Bazley's bounds for two particles on a 4-sphere, with dipolar repulsion

Two spin-½ fermions on the surface of a 4-sphere in ℝ⁵ have H = −½(∇₁² + ∇₂²) + V, with V = 3/r³ along the chord r, for unit radius. E is the lowest level of symmetry ³Pᵉ, whose states are functions of r times x₁y₂ − x₂y₁.

Bounds are rounded outwards (lower ones down, upper ones up). Gaps come from the printed numbers.

Write the state as f(r) times the free state with orbital momenta 1 and 1. On f, H = 4 + K + V, and means ⟨…⟩ have the weight r⁵(4 − r²)² on [0, 2]. Here Krᵏ = ¼k(k + 10) rᵏ − k(k + 4) rᵏ⁻², so Kr² = −12 + 6r² and Kr⁴ = −32r² + 14r⁴. ⟨Krᵏ⟩ = 0 and ⟨r⟩ = 320/231 give ⟨r⁻³⟩ = 4/7, ⟨r⁻¹⟩ = 16/21, ⟨r²⟩ = 2, ⟨r³⟩ = 1280/429, ⟨r⁴⟩ = 32/7, ⟨r⁵⟩ = 1024/143, ⟨r⁶⟩ = 80/7, ⟨r⁷⟩ = 4096/221, ⟨r⁸⟩ = 640/21, ⟨r⁹⟩ = 16384/323 and ⟨r¹¹⟩ = 327680/2261.

K has eigenfunctions f₀ = 1, f₁ = 1 − (1/2)r² and f₂ = 1 − (7/6)r² + (7/24)r⁴, at 0, 6 and 14, and ⟨f₁²⟩ = ⟨1 − r² + (1/4)r⁴⟩ = 1 − 2 + 8/7 = 1/7 and ⟨f₂²⟩ = ⟨1 − (7/3)r² + (35/18)r⁴ − (49/72)r⁶ + (49/576)r⁸⟩ = 1 − 14/3 + 80/9 − 70/9 + 70/27 = 1/27. If P projects on the first n, Schwarz's inequality gives Bazley's V ≥ P(PV⁻¹P)⁻¹P. K plus this smaller operator is an n × n matrix with all other levels untouched, so its levels are lower bounds. V⁻¹ = r³/3 needs
⟨f₀|r³|f₀⟩ = ⟨r³⟩ = 1280/429
⟨f₀|r³|f₁⟩ = ⟨r³ − (1/2)r⁵⟩ = 1280/429 − 512/143 = −256/429
⟨f₁|r³|f₁⟩ = ⟨r³ − r⁵ + (1/4)r⁷⟩ = 1280/429 − 1024/143 + 1024/221 = 256/561
⟨f₀|r³|f₂⟩ = ⟨r³ − (7/6)r⁵ + (7/24)r⁷⟩ = 1280/429 − 3584/429 + 3584/663 = 256/7293
⟨f₁|r³|f₂⟩ = ⟨r³ − (5/3)r⁵ + (7/8)r⁷ − (7/48)r⁹⟩ = 1280/429 − 5120/429 + 3584/221 − 7168/969 = −18176/138567
⟨f₂|r³|f₂⟩ = ⟨r³ − (7/3)r⁵ + (35/18)r⁷ − (49/72)r⁹ + (49/576)r¹¹⟩ = 1280/429 − 7168/429 + 71680/1989 − 100352/2907 + 35840/2907 = 50432/415701.
Normalized, V⁻¹ ≈ [[0.9946, −0.5263, 0.06080], [−0.5263, 1.065, −0.6011], [0.06080, −0.6011, 1.092]], which is inverted before rounding.
n = 1 gives the level 3/(1280/429) ≈ 1.005 < 6, so E − 4 ≥ 1.005.
For n = 2, inverting and adding K gives [[1.3616, 0.6730], [0.6730, 7.2718]], with lowest eigenvalue 4.3167 − √(2.9551² + 0.6730²) ≈ 1.286 < 14, so E − 4 ≥ 1.285.
For n = 3, inverting and adding K gives [[1.515, 1.017, 0.476], [1.017, 8.046, 1.070], [0.476, 1.070, 15.478]], with lowest eigenvalue 1.353 < 24, so E − 4 ≥ 1.353.

From above, ⟨1/r³ − (1/2)/r⟩ = 4/7 − 8/21 = 4/21 and ⟨1/r³ − 1/r + (1/4)r⟩ = 4/7 − 16/21 + 80/231 = 12/77 give the Ritz matrix [[1.714, 1.512], [1.512, 9.273]], with lowest eigenvalue 5.4935 − √(3.7795² + 1.512²) ≈ 1.423. Here are the bounds on E − 4, with gaps relative to V's shift of this level, about 1.38.
n | lower | upper | gap
1 | 1.005 | 1.715 | 51%
2 | 1.285 | 1.424 | 10%
4 | 1.371 | 1.386 | 1.1%
8 | 1.38175 | 1.38211 | 0.026%
16 | 1.38204160 | 1.38204236 | 5.5×10⁻⁵%
32 | 1.382042002 | 1.382042051 | 3.6×10⁻⁶%
Inner projections and Rayleigh–Ritz on 12 powers of r, odd ones included (60 ms), give 1.382042024 ≤ E − 4 ≤ 1.382042055. Altogether 5.382042024 ≤ E ≤ 5.382042051.